Exact dimer ground states of a spin-(3/2, 3/2, 1, 1) chain with two dimers per cell

Each cell n ∈ ℤ has spins aₙ, bₙ, cₙ and dₙ of lengths 3/2, 3/2, 1 and 1 (ħ = 1), in that order. With Tₙ = aₙ + bₙ and Uₙ = cₙ + dₙ,

H = D + λV, D = Σₙ [0.5 Tₙ² + 0.5 Uₙ²], V = Σₙ [cₙ·Tₙ + aₙ₊₁·Uₙ].

Singlets on these dimers have energy 0. Bracket the range −λ₋ ≤ λ ≤ λ₊ in which no state is lower.

Bounds are rounded outwards (lower ones down, upper ones up), but values after ≈ are rounded to the nearest. Percentages come from the printed bounds.

If C is a spin, or a sum of spins, outside a dimer of total spin T, and has length at most ℓ, then −r T²/2 ≤ C·T ≤ ℓ T²/2, with r = 1 for ℓ = ½ and ℓ + 1 otherwise, the triplet being the worst case. H ≥ 0 as long as each dimer's term in D pays for its terms in λV.

For λ > 0, the terms of V, grouped by dimer, obey cₙ·Tₙ ≥ −2 Tₙ²/2 and aₙ₊₁·Uₙ ≥ −(5/2) Uₙ²/2, so λ₊ ≥ 2/5. H is also the sum of the translates of

0.5 T₂² + 0.5 U₁² + λ[c₂·T₂ + a₂·U₁],

which on c₁…c₂ first turns negative at |λ| = 0.5000 for total spin 0, 0.5727 for 1, 0.7722 for 2 and 1.0000 for 3 (and no sooner for any other), so λ₊ ≥ 0.5.

Any state with ⟨λV⟩ < 0 wins once |λ| > ⟨D⟩/|⟨V⟩|. Trial states that gained little or nothing are left out. As a product state that repeats every two cells, couple b₁ with c₁ to total spin ½, pointing up, so that ⟨b₁·c₁⟩ = −5/2, ⟨bᶻ₁⟩ = 5/6 and ⟨cᶻ₁⟩ = −1/3; couple d₁ + b₂ (spin 5/2) with a₂ to total spin 1, pointing down, so that ⟨d₁·a₂⟩ = −21/10, ⟨a₂·b₂⟩ = −63/20, ⟨dᶻ₁⟩ = −7/10, ⟨bᶻ₂⟩ = −21/20 and ⟨aᶻ₂⟩ = 3/4; couple c₂ + d₂ (spin 2) with a₃ to total spin ½, pointing up, so that, for example, ⟨c₂·a₃⟩ = −9/4, ⟨cᶻ₂⟩ = 1/2 and ⟨aᶻ₃⟩ = −1/2. Per cell this has ⟨D⟩ = 55/12 and ⟨V⟩ = −14/3, so λ₊ ≤ 55/56 ≈ 0.9821. The best state of a finite run, with singlets elsewhere, gives λ₊ ≤ 0.7548 on c₁…b₂ (total spin 1) and 0.6739 on c₁…d₂ (1). Matrix-product states of bond dimension χ give λ₊ ≤ 1.6438/2.5489 ≤ 0.645 (χ = 4), 1.4790/2.4274 ≤ 0.6093 (χ = 8), 1.3542/2.2384 ≤ 0.605 (χ = 16) and 1.3331/2.2073 ≤ 0.604 (χ = 32). Sharing each term among its copies in a cluster, equally or optimally, gives these lower bounds on λ₊:

best cluster tried of each length | equal shares | optimized | short of 0.604 by | time
c₁…c₂ | 0.4999 | 0.5 | 17% | 0.04 s
c₁…d₂ | 0.444 | 0.568 | 6.0% | 0.09 s
a₁…c₂ | 0.4999 | 0.578 | 4.3% | 2 s

So 0.578 ≤ λ₊ ≤ 0.604. The lower bound comes from the row a₁…c₂, and the upper from the state with χ = 32, by separate certificates that are not printed.

For λ < 0, the terms of −V, grouped by dimer, obey −cₙ·Tₙ ≥ −Tₙ²/2 and −aₙ₊₁·Uₙ ≥ −(3/2) Uₙ²/2, so λ₋ ≥ 2/3. H is also the sum of the translates of

0.5 T₂² + 0.5 U₁² + λ[c₂·T₂ + a₂·U₁],

which on c₁…c₂ first turns negative at |λ| = 0.9507 for total spin 1, 0.78596 for 2, 0.9317 for 3 and 1.1210 for 4 (and no sooner for any other), so λ₋ ≥ 0.785.

As a product state that repeats every cell, couple d₁ + a₂ (spin 5/2) with b₂ to total spin 1, pointing up, so that ⟨d₁·b₂⟩ = −21/10, ⟨a₂·b₂⟩ = −63/20, ⟨dᶻ₁⟩ = 7/10, ⟨aᶻ₂⟩ = 21/20 and ⟨bᶻ₂⟩ = −3/4; point c₁ up. Per cell this has ⟨D⟩ = 33/10 and ⟨V⟩ = 57/20, so λ₋ ≤ 22/19 ≈ 1.1579. Finite runs give λ₋ ≤ 0.9615 on c₁…b₂ (total spin 1) and 0.8745 on c₁…d₂ (1). Matrix-product states give λ₋ ≤ 1.5206/1.7550 ≤ 0.8665 (χ = 4), 1.4653/1.7534 ≤ 0.8357 (χ = 8), 0.9965/1.2098 ≤ 0.8237 (χ = 16) and 0.9982/1.2134 ≤ 0.8227 (χ = 32). Clusters give these lower bounds on λ₋:

best cluster tried of each length | equal shares | optimized | short of 0.8227 by | time
c₁…c₂ | 0.7859 | 0.7859 | 4.5% | 0.03 s
b₁…c₂ | 0.7859 | 0.7859 | 4.5% | 0.09 s
a₁…c₂ | 0.741 | 0.795 | 3.4% | 1 s

So 0.795 ≤ λ₋ ≤ 0.8227. The lower bound comes from the row a₁…c₂, and the upper from the state with χ = 32, by separate certificates that are not printed.